Local energies for hard-core bosons on a wheel with six spokes

The bonds ⟨ij⟩ are 1–2, 1–6, 1–7, 2–3, 2–7, 3–4, 3–7, 4–5, 4–7, 5–6, 5–7, 6–7. N bosons, at most one to a site, have H = Σ [V nᵢnⱼ − t(bᵢ†bⱼ + bⱼ†bᵢ)]. Enclose the lowest eigenvalue E₀ for
  (a) N = 3; t = 3; V = −1
  (b) N = 3; t = 2; V = 2 on 1–2, 1–6, 2–3, 3–4, 4–5, 5–6 and 1 elsewhere
  (c) N = 3; t = 2 on 1–2, 1–6, 2–3, 3–4, 4–5, 5–6 and 3 elsewhere; V = −1 on 1–2, 1–6, 2–3, 3–4, 4–5, 5–6 and 3 elsewhere

Bounds are rounded outwards (lower ones down, upper ones up). Percentages come from the rounded numbers as printed.

(a) No off-diagonal element is positive, so by Perron–Frobenius some ground state is nonnegative and has every symmetry. Up to the site permutations (1 2 3 4 5 6) and (1 3)(4 6), the amplitudes (with their weights) are ψ₁ on 1110000 (6), ψ₂ on 1101000 (12), ψ₃ on 1100001 (6), ψ₄ on 1010100 (2), ψ₅ on 1010001 (6), ψ₆ on 1001001 (3). The weight w counts the configurations that share an amplitude. H is symmetric for the squared norm Σ wψ², and ⟨H⟩ = Σ wψ(Hψ)/Σ wψ². On the amplitudes, H acts as
  (Hψ)₁ = −2ψ₁ − 6ψ₂ − 6ψ₃ − 3ψ₅
  (Hψ)₂ = −3ψ₁ − 7ψ₂ − 3ψ₃ − 3ψ₄ − 3ψ₅ − 3ψ₆
  (Hψ)₃ = −6ψ₁ − 6ψ₂ − 3ψ₃ − 6ψ₅
  (Hψ)₄ = −18ψ₂ − 9ψ₅
  (Hψ)₅ = −3ψ₁ − 6ψ₂ − 6ψ₃ − 3ψ₄ − 2ψ₅ − 6ψ₆
  (Hψ)₆ = −12ψ₂ − 12ψ₅ − 2ψ₆
The row sums are −17, −22, −21, −27, −26, −26, so E₀ ≥ −27 (Gershgorin).

For any positive ψ, the lowest level is a weighted average of the entry-by-entry ratios Hψ/ψ, as the overlap of ψ with that nonnegative ground state shows. So the least ratio is a lower bound (Barta), while ⟨H⟩ is an upper bound. ψ = (3, 4, 4, 5, 5, 5) gives Hψ = (−69, −94, −84, −117, −112, −118), with ratios −23, −23.5, −21, −23.4, −22.4, −23.6. The least gives E₀ ≥ −118/5 = −23.6, and ⟨H⟩ = (−1242 − 4512 − 2016 − 1170 − 3360 − 1770)/(54 + 192 + 96 + 50 + 150 + 75) ≤ −22.8038.

ψ = (12, 16, 14, 20, 19, 20) gives Hψ = (−261, −367, −324, −459, −434, −460), with ratios of about −21.75, −22.94, −23.14, −22.95, −22.84, −23. The least gives E₀ ≥ −162/7 ≥ −23.1429, and ⟨H⟩ = (−18792 − 70464 − 27216 − 18360 − 49476 − 27600)/(864 + 3072 + 1176 + 800 + 2166 + 1200) ≤ −22.8398.

ψ = (39, 55, 48, 69, 65, 69) gives Hψ = (−891, −1255, −1098, −1575, −1486, −1578), with ratios of about −22.85, −22.82, −22.875, −22.83, −22.86, −22.87. The least gives E₀ ≥ −183/8 = −22.875, and ⟨H⟩ = (−208494 − 828300 − 316224 − 217350 − 579540 − 326646)/(9126 + 36300 + 13824 + 9522 + 25350 + 14283) ≤ −22.8453.

Hence −22.875 ≤ E₀ ≤ −22.8453, a gap of 0.15% of the trial energy's depth below the best unsymmetrized configuration (at −3). Numerically (uncertified) E₀ ≈ −22.8454, so the lower bound has over 99% of the slack.

(b) Now
  (Hψ)₁ = 4ψ₁ − 4ψ₂ − 4ψ₃ − 2ψ₅
  (Hψ)₂ = −2ψ₁ − 2ψ₂ − 2ψ₃ − 2ψ₄ − 2ψ₅ − 2ψ₆
  (Hψ)₃ = −4ψ₁ − 4ψ₂ + 4ψ₃ − 4ψ₅
  (Hψ)₄ = −12ψ₂ − 6ψ₅
  (Hψ)₅ = −2ψ₁ − 4ψ₂ − 4ψ₃ − 2ψ₄ + 2ψ₅ − 4ψ₆
  (Hψ)₆ = −8ψ₂ − 8ψ₅ + 2ψ₆
The row sums are −6, −12, −8, −18, −14, −14, so E₀ ≥ −18.

ψ = (3, 4, 3, 6, 5, 5) gives Hψ = (−26, −52, −36, −78, −56, −62), with ratios of about −8.67, −13, −12, −13, −11.2, −12.4. The least gives E₀ ≥ −13, and ⟨H⟩ = (−468 − 2496 − 648 − 936 − 1680 − 930)/(54 + 192 + 54 + 72 + 150 + 75) = −2386/199 ≤ −11.9899.

ψ = (5, 9, 6, 14, 10, 11) gives Hψ = (−60, −110, −72, −168, −122, −130), with ratios of about −12, −12.22, −12, −12, −12.2, −11.82. The least gives E₀ ≥ −110/9 ≥ −12.2223, and ⟨H⟩ = (−1800 − 11880 − 2592 − 4704 − 7320 − 4290)/(150 + 972 + 216 + 392 + 600 + 363) ≤ −12.1002.

ψ = (31, 56, 37, 86, 62, 67) gives Hψ = (−372, −678, −448, −1044, −750, −810), with ratios of about −12, −12.11, −12.11, −12.14, −12.10, −12.09. The least gives E₀ ≥ −522/43 ≥ −12.1396, and ⟨H⟩ = (−69192 − 455616 − 99456 − 179568 − 279000 − 162810)/(5766 + 37632 + 8214 + 14792 + 23064 + 13467) ≤ −12.1012.

Hence −12.1396 ≤ E₀ ≤ −12.1012, a gap of 0.32% of the trial energy's depth below the best unsymmetrized configuration (at 0). Numerically E₀ ≈ −12.1013, so the lower bound has over 99% of the slack.

(c) Now
  (Hψ)₁ = −2ψ₁ − 4ψ₂ − 6ψ₃ − 3ψ₅
  (Hψ)₂ = −2ψ₁ − 5ψ₂ − 3ψ₃ − 2ψ₄ − 3ψ₅ − 3ψ₆
  (Hψ)₃ = −6ψ₁ − 6ψ₂ + 5ψ₃ − 4ψ₅
  (Hψ)₄ = −12ψ₂ − 9ψ₅
  (Hψ)₅ = −3ψ₁ − 6ψ₂ − 4ψ₃ − 3ψ₄ + 6ψ₅ − 4ψ₆
  (Hψ)₆ = −12ψ₂ − 8ψ₅ + 6ψ₆
The row sums are −15, −18, −11, −21, −14, −14, so E₀ ≥ −21.

ψ = (4, 5, 4, 6, 4, 4) gives Hψ = (−64, −81, −50, −96, −68, −68), with ratios −16, −16.2, −12.5, −16, −17, −17. The least gives E₀ ≥ −17, and ⟨H⟩ = (−1536 − 4860 − 1200 − 1152 − 1632 − 816)/(96 + 300 + 96 + 72 + 96 + 48) = −933/59 ≤ −15.8135.

ψ = (10, 13, 9, 16, 11, 11) gives Hψ = (−159, −210, −137, −255, −170, −178), with ratios of about −15.9, −16.15, −15.22, −15.94, −15.45, −16.18. The least gives E₀ ≥ −178/11 ≥ −16.1819, and ⟨H⟩ = (−9540 − 32760 − 7398 − 8160 − 11220 − 5874)/(600 + 2028 + 486 + 512 + 726 + 363) ≤ −15.8965.

ψ = (54, 72, 48, 88, 59, 61) gives Hψ = (−861, −1148, −752, −1395, −940, −970), with ratios of about −15.94, −15.94, −15.67, −15.85, −15.93, −15.90. The least gives E₀ ≥ −287/18 ≥ −15.9445, and ⟨H⟩ = (−278964 − 991872 − 216576 − 245520 − 332760 − 177510)/(17496 + 62208 + 13824 + 15488 + 20886 + 11163) ≤ −15.9019.

Hence −15.9445 ≤ E₀ ≤ −15.9019, a gap of 0.31% of the trial energy's depth below the best unsymmetrized configuration (at −2). Numerically E₀ ≈ −15.9022, so the lower bound has over 99% of the slack.